Bounds on ground-state correlations in the spinless model with two repulsions on the plaquette ladder at n = 1/2

Spinless fermions move on an infinite one-dimensional lattice with sites A, B, C and D in each cell. Each cell's bonds, with the far end's cell offset in brackets, are of five types:
  α (in plaquettes): A–B, C–D, with t = 1, V = 4
  β (in plaquettes): A–C, B–D, with t = 1, V = 4
  γ (between plaquettes): B–A(1), D–C(1), with t = 0.8, V = 3.2
  δ (farther pairs): A–D, B–C, with t = 0, V = 2
  ζ (farther pairs): B–C(1), D–A(1), with t = 0, V = 2
Each site has five bonds.

  H = Σ_bonds [−t T_ij + V q_i q_j],

with T_ij = c†_i c_j + h.c. and q_i = n_i − ½. There are n = 1/2 fermions per site, or 2 per cell, and e is the ground-state energy per site. What can be proved about ⟨q(B0) q(A1)⟩ and ⟨T(A0,B0)⟩ and about other local means, in any ground state averaged over the translations and point symmetries of H? Sites are named by position, so B1 is site B of cell 1.

Bounds and proved ranges are rounded outwards (lower ends down, upper ends up), and a tiny safety margin can shift even round values. Percentages and ratios come from the printed numbers.

Averaging also over the particle–hole symmetry changes none of the means bounded here. The state's expectation values (moments) have the given density, and obey four more kinds of constraint. Minimizing and maximizing a mean over all symmetric moments that do so is a semidefinite program, whose dual certifies the range.

Positivity: ⟨O†O⟩ ≥ 0 for every O on one bond, and for all linear combinations of the following. Operators are taken from windows: those of radius 0 to 6, counted in bonds, around the site A0 hold 1, 6, 10, 14, 18, 22 and 26 sites. The largest supplies c_i. That of radius 3 supplies n_i; c†_i c_j; c_i c_j; q_i c_j; q_i c_l. Here a pair i, j is a bond; l is two bonds from i. Adjoints are included. Positivity is also imposed for all O on the sites A0 B0 C0 D0 A1 C1. These involve 714 moments and give e ≥ −1.2374.

Energy: a ground state lies below every trial state. Uncorrelated sites, filled at random, have energy 0. A Hartree–Fock state (densities that differ by up to 0.77 on equivalent sites) gives e ≤ −1.1981. A matrix-product state of bond dimension 16 gives e ≤ −1.2048. So the moments' energy is held below −1.2048.

Stationarity: ⟨[H, O]⟩ = 0 for every number-conserving O. A search among O of low degree gave 20 independent equations with no new moments, raising the bound to −1.2366.

Stability: the state is a ground state of H − μN for some chemical potential μ, so ⟨O†[H − μN, O]⟩ ≥ 0. This is imposed for linear combinations of one-site operators from the window of radius 3. Particle–hole symmetry allows μ = 0, so they may add or remove particles. For Hermitian O it is the sum rule ⟨[O, [H, O]]⟩ ≥ 0:
  O = q(B0) gives ⟨T(A0,B0)⟩ + ⟨T(B0,D0)⟩ + 0.8⟨T(B0,A1)⟩ ≥ 0.

The table has the proved ranges as constraints are added, and then as some are weakened again.
constraints | ⟨q(B0) q(A1)⟩ | ⟨T(A0,B0)⟩ | seconds
single bonds and energy | −0.250 to 0.250 | −1.000 to 1.000 | <0.1
positivity and energy | −0.214 to −0.098 | 0.239 to 0.747 | 2
+ stationarity | −0.191 to −0.103 | 0.276 to 0.712 | 3
+ stability | −0.191 to −0.103 | 0.276 to 0.712 | 3
all four, with the mean-field ceiling −1.1981 | −0.194 to −0.093 | 0.250 to 0.734 | 3
no energy ceiling | −0.250 to 0.181 | −0.001 to 0.901 | 2
no energy ceiling and no stability | −0.250 to 0.250 | −0.845 to 0.901 | 2
For ⟨q(B0) q(A1)⟩, stationarity narrows the range by 24%. With no ceiling it is 4.9 times as wide, and there stability cuts 14% of the range. For ⟨T(A0,B0)⟩, stationarity narrows the range by 14%. With no ceiling it is 2.1 times as wide, and there stability cuts 48% of the range.

With all constraints, the proved ranges are these, beside uncertified values.
mean | bonds apart | proved range | best trial state | mean field
⟨T(A0,B0)⟩ | 1 | 0.276 to 0.712 | 0.437 | 0.396
⟨T(A0,C0)⟩ | 1 | 0.060 to 0.508 | 0.333 | 0.360
⟨T(B0,A1)⟩ | 1 | 0.171 to 0.509 | 0.283 | 0.262
⟨T(A0,C1)⟩ | 2 | −0.222 to 0.024 | −0.078 | −0.065
⟨q(B0) q(A1)⟩ | 1 | −0.191 to −0.103 | −0.163 | −0.166
⟨q(B0) q(C1)⟩ | 1 | −0.056 to 0.154 | 0.133 | 0.146
⟨q(A0) q(B0)⟩ | 1 | −0.223 to −0.145 | −0.188 | −0.188
⟨q(A0) q(C0)⟩ | 1 | −0.195 to 0.040 | −0.167 | −0.181
⟨q(A0) q(D0)⟩ | 1 | −0.052 to 0.148 | 0.130 | 0.142
⟨q(A0) q(A1)⟩ | 2 | 0.058 to 0.168 | 0.141 | 0.148
⟨q(A0) q(C1)⟩ | 2 | −0.160 to 0.059 | −0.135 | −0.150

The ranges prove, for instance, ⟨q(B0) q(C1)⟩ > ⟨q(B0) q(A1)⟩, ⟨q(B0) q(C1)⟩ > ⟨q(A0) q(B0)⟩, ⟨q(A0) q(D0)⟩ > ⟨q(B0) q(A1)⟩ and ⟨q(A0) q(D0)⟩ > ⟨q(A0) q(B0)⟩. They exclude none of the mean-field values. The energy itself is known to 2.6% of the 1.2048 gained over the uncorrelated sites: −1.2366 ≤ e ≤ −1.2048.